Casimir bounds for Fe₁₆ as a polyhedron of 6 quadrilaterals, 4 pentagons and 1 hexagon

All 16 sites are Fe³⁺ (s = 5/2). H = Σ J Sᵢ·Sⱼ over 25 bonds (model values, cm⁻¹):
J = 60 on the path 1–2–…–16, 1–5, 1–7, 2–8, 3–9, 4–14, 6–11, 6–13, 9–15, 10–16, 12–16
Bound E₀, the lowest of its 2.8×10¹² energies, by splitting H into solvable pieces.

Bounds, including those in the coupled state's steps, are rounded outwards (lower ones down, upper ones up). Gaps, the slack and its shares come from the printed numbers.

If H is a sum of pieces, E₀ is at least the sum of their lowest eigenvalues. S(A) sums the spins on the sites A, so S(A)² = Σ s(s+1) + 2Σ Sᵢ·Sⱼ. Two such spins of sizes a and b, coupled to c (written a ⊗ b → c), have S(A)·S(B) = [c(c+1) − a(a+1) − b(b+1)]/2. Images are under the 4 symmetries generated by (1 2)(3 5)(6 9)(7 8)(10 11)(12 16)(13 15) and (1 12)(2 16)(3 15)(4 14)(5 13)(7 11)(8 10).

Minimizing each bond, E₀ ≥ −25×60×(5/2)×(5/2 + 1) = −13125. That would need S₆·S(5,7,11,13) = −4×8.75 = −35, below its minimum −27.5.

A star is a site with some of its neighbours. A linear program shares the couplings among stars:
  30 S₆·S(5,7,11,13) ≥ −30×(5/2)×(10 + 1) = −825; likewise S₉·S(3,8,10,15)
  30 S₁·S(2,5,7) ≥ −30×(5/2)×(15/2 + 1) = −637.5; likewise S₂·S(1,3,8), S₁₂·S(11,13,16) and S₁₆·S(10,12,15)
  30 S₃·S(2,4,9) ≥ −30×(5/2)×(15/2 + 1) = −637.5; likewise S₅·S(1,4,6), S₁₃·S(6,12,14) and S₁₅·S(9,14,16)
  30 S₄·S(3,5,14) ≥ −30×(5/2)×(15/2 + 1) = −637.5; likewise S₁₄·S(4,13,15)
  30 S₇·S(1,6,8) ≥ −30×(5/2)×(15/2 + 1) = −637.5; likewise S₈·S(2,7,9), S₁₀·S(9,11,16) and S₁₁·S(6,10,12)
Pairs in several pieces get their full J: 2×30 = 60 on 1–2, 1–5, 1–7, 3–4, 3–9, 4–14, 6–7, 7–8 (and pairs equivalent by symmetry). So E₀ ≥ −2×825 − 4×637.5 − 4×637.5 − 2×637.5 − 4×637.5 = −10575. Bicliques such as S(1,6)·S(5,7) gain nothing.

Any state's mean energy bounds E₀ from above. A collinear state with 2, 4, 5, 7, 9, 11, 13, 16 down frustrates 4–5, 14–15 and gives −23×375 + 2×375 = −7875. In a coupled state Sᵢ acts as gᵢS(A) (projection theorem), with g = 1 at first. Joining A to B adds the energy K times the product S(A)·S(B), where K = Σ J gᵢgⱼ over the bonds between them:
  Align S(1,8) to 5: g = 1/2.
  Align S(3,14) to 5: g = 1/2.
  Align S(5,7,9,13) to 10: g = 1/4.
  Align S(10,12,15) to 15/2: g = 1/3.
  S(3,14) with S₄, 5 ⊗ 5/2 → 5/2: product (8.75 − 30 − 8.75)/2 = −15, K = 2×60×(1/2) = 60, energy −900; g scales by (30 − 15)/8.75 = 12/7 and −5/7.
  S(10,12,15) with S₁₆, 15/2 ⊗ 5/2 → 5: product (30 − 63.75 − 8.75)/2 = −21.25, K = 3×60×(1/3) = 60, energy −1275; g scales by (63.75 − 21.25)/30 = 17/12 and −5/12.
  S₆ with S(10,12,15,16), 5/2 ⊗ 5 → 15/2: product (63.75 − 8.75 − 30)/2 = 12.5, K = 0, energy 0; g scales by (8.75 + 12.5)/63.75 = 1/3 and 2/3.
  S(1,8) with S(3,4,14), 5 ⊗ 5/2 → 15/2: product (63.75 − 30 − 8.75)/2 = 12.5, K = 0, energy 0; g scales by (30 + 12.5)/63.75 = 2/3 and 1/3.
  S(1,3,4,8,14) with S₂, 15/2 ⊗ 5/2 → 5: product (30 − 63.75 − 8.75)/2 = −21.25, K = 2×60×(1/3) + 60×(2/7) = 400/7, energy −8500/7; g scales by (63.75 − 21.25)/30 = 17/12 and −5/12.
  S(6,10,12,15,16) with S₁₁, 15/2 ⊗ 5/2 → 5: product (30 − 63.75 − 8.75)/2 = −21.25, K = 60×(1/3) + 2×60×(17/54) = 520/9, energy −11050/9; g scales by (63.75 − 21.25)/30 = 17/12 and −5/12.
  S(1,2,3,4,8,14) with S(6,10,11,12,15,16), 5 ⊗ 5 → 10: product (110 − 30 − 30)/2 = 25, K = 60×(17/42)×(289/648) < 10.8312, energy < 270.78; g scales by 1/2 and 1/2.
  S(1,2,3,4,6,8,10,11,12,14,15,16) with S(5,7,9,13), 10 ⊗ 10 → 0: product (0 − 110 − 110)/2 = −110, K = 7×60×(17/72)×(1/4) + 2×60×(17/84)×(1/4) + 60×(−85/504)×(1/4) + 3×60×(289/1296)×(1/4) = 5525/144, energy < −4220.48.
So E₀ ≤ −900 − 1275 − 8500/7 − 11050/9 + 270.78 − 4220.48 < −8566.7, with S = 0.

method | certified E₀ | relative gap to −9227.5
25 bonds | ≥ −13125.0 | 42%
+ 78 stars | ≥ −10575.0 | 15%
+ 6 bicliques | ≥ −10575.0 | 15%
+ mixtures of S(A)², S(B)², S(A)·S(B) on pairs, ≤ 6 connected sites, stars or bicliques (0.5 s) | ≥ −9882.4 | 7.1%
SDP, ⟨O†O⟩ ≥ 0 for O linear in the spins (36 moments, <0.1 s) | ≥ −11584.8 | 26%
SDP, O quadratic (1920 moments, 5 s) | ≥ −9308.9 | 0.88%
collinear | ≤ −7875.0 | 15%
coupled | ≤ −8566.7 | 7.2%
matrix-product state (80 multiplets kept, S = 0, 5 s) | ≤ −9227.5 | 0

Uncertified ⟨Sᵢ·Sⱼ⟩, averaged over images, in the matrix-product state (coupled state in brackets): −6.54 (−7.08) on 1–2, −6.56 (−6.45) on 1–5, −6.93 (−6.84) on 1–7, −3.84 (−0.98) on 3–4, −5.95 (−6.17) on 3–9, −7.19 (−7.50) on 4–14, −6.64 (−6.55) on 6–7, −6.93 (−6.59) on 7–8. The last split's slack, −9227.5 + 10575 = 1347.5, divides among its pieces by how far their means in that state (from unrounded correlations) exceed their minima:
piece | mean | minimum | share with images
30 S₃·S(2,4,9) | −490 | −637.5 | 44%
30 S₄·S(3,5,14) | −446 | −637.5 | 28%
30 S₁·S(2,5,7) | −601 | −637.5 | 11%
30 S₆·S(5,7,11,13) | −755 | −825 | 10%
30 S₇·S(1,6,8) | −615 | −637.5 | 7%